Bounds along a uniform stretch of BeH₂⁴⁺ (line)

Two electrons move in the continuum around fixed nuclei: Be, H(1) and H(2) lie on a line in that order, with spacing R. In atomic units Ĥ = h₁ + h₂ + 1/r₁₂ + 7/R, with h = −∇²/2 − 4/r_Be − 1/r_H(1) − 1/r_H(2), and the last term of Ĥ is the Coulomb energy among the centres. The point group is C∞v, of whose rotations about the z axis only multiples of 45° are used to sort the states. Enclose the lowest singlet and triplet at R = 0.8, 1.25 and 2, and the two-electron levels between those sizes.

Bounds are rounded outwards (lower ones down, upper ones up), with a²L rounded down and the tangents' coefficients up. Gaps come from the printed numbers.

Certified lower bounds on the lowest few levels of h are:

R | 1σ | 2σ | 1π | 3σ
0.8 | −9.909 | −4.608 | −3.450 | −3.083
1.25 | −9.215 | −3.919 | −3.069 | −2.807
2 | −8.752 | −3.157 | −2.717 | −2.571

The electrons' repulsion is positive, so filling those levels gives a lower bound, called bare. Bazley's bound restores part of the repulsion, by the Cauchy–Schwarz inequality 1/r₁₂ ≥ (Q r₁₂ Q)⁻¹ on a set Q of orbital pairs. Correlated Gaussians give the upper bound. If that lies below Bazley's bound ρ on the next level of the same symmetry (or a later one, if several are treated together), their residual, weighted by the inverse kinetic energy, gives a third lower bound (Temple and Lehmann). The lowest singlet has no node and so is totally symmetric, while for other spins the lower bounds are taken over every symmetry and Gaussians are tried in the likeliest. The leading configurations' weights are uncertified. These first tables omit the Coulomb energy among the centres, and give in brackets the gap to the upper bound as a share of the trial function's mean electron repulsion W.

R | lowest singlet found | W | bare | Bazley | ρ | best enclosure
0.8 | ¹Σ⁺ (1σ)² 98% | 2.178 | −19.818 | −17.632 (7.1%) | −13.447 | [−17.47751887, −17.47751241] (0.00030%)
1.25 | ¹Σ⁺ (1σ)² 98% | 2.182 | −18.430 | −16.243 (7.7%) | −12.273 | [−16.0754140, −16.0753957] (0.00084%)
2 | ¹Σ⁺ (1σ)² 98% | 2.189 | −17.504 | −15.312 (7.0%) | −11.195 | [−15.15840094, −15.15839270] (0.00038%)

R | lowest triplet found | W | bare | Bazley | ρ | best enclosure
0.8 | ³Σ⁺ 1σ 2σ 98% | 0.880 | −14.517 | −13.602 (1.4%) | −12.179 | [−13.589896, −13.589761] (0.015%)
1.25 | ³Σ⁺ 1σ 2σ 97% | 0.736 | −13.134 | −12.354 (2.0%) | −11.236 | [−12.339598, −12.339397] (0.027%)
2 | ³Σ⁺ 1σ 2σ 93%, 1σ 4σ 5% | 0.609 | −11.909 | −11.239 (0.91%) | −10.572 | [−11.233702, −11.233478] (0.037%)

R | triplet − singlet with Bazley's bounds | with the best
0.8 | [3.87551241, 4.042239] | [3.88761641, 3.88775787]
1.25 | [3.7213957, 3.903603] | [3.7357977, 3.7360170]
2 | [3.91939270, 4.078522] | [3.92469070, 3.92492294]

Scaling lengths by R turns R²Ĥ into a kinetic energy plus R times a fixed potential, so for the total energy R²E is concave. At each size a, adding the centres' unrounded energy gives totals L ≤ E ≤ U. Chords of a²L bound R²E from below, and the trial function, of kinetic energy T, gives the tangent a²T + a(U − T)R from above. U is raised by 0.0001, which covers the rounding of T for R ≥ a/2.

a | singlet [L, U] | T | a²L | tangent | halfway to the next size
0.8 | [−8.7276, −8.7274] | 13.6039 | −5.5857 | 8.7065 − 17.8650R | E(1.025) ∈ [−10.5, −9.1]
1.25 | [−10.4755, −10.4752] | 13.6004 | −16.3680 | 21.2507 − 30.0945R | E(1.625) ∈ [−12.0, −10.4]
2 | [−11.6585, −11.6582] | 13.6464 | −46.6340 | 54.5856 − 50.6092R | —

a | triplet [L, U] | T | a²L | tangent | halfway to the next size
0.8 | [−4.8399, −4.8396] | 10.6200 | −3.0976 | 6.7968 − 12.3676R | E(1.025) ∈ [−6.49, −5.61]
1.25 | [−6.7396, −6.7392] | 9.7390 | −10.5307 | 15.2172 − 20.5977R | E(1.625) ∈ [−7.86, −6.92]
2 | [−7.7338, −7.7333] | 9.1380 | −30.9352 | 36.5520 − 33.7426R | —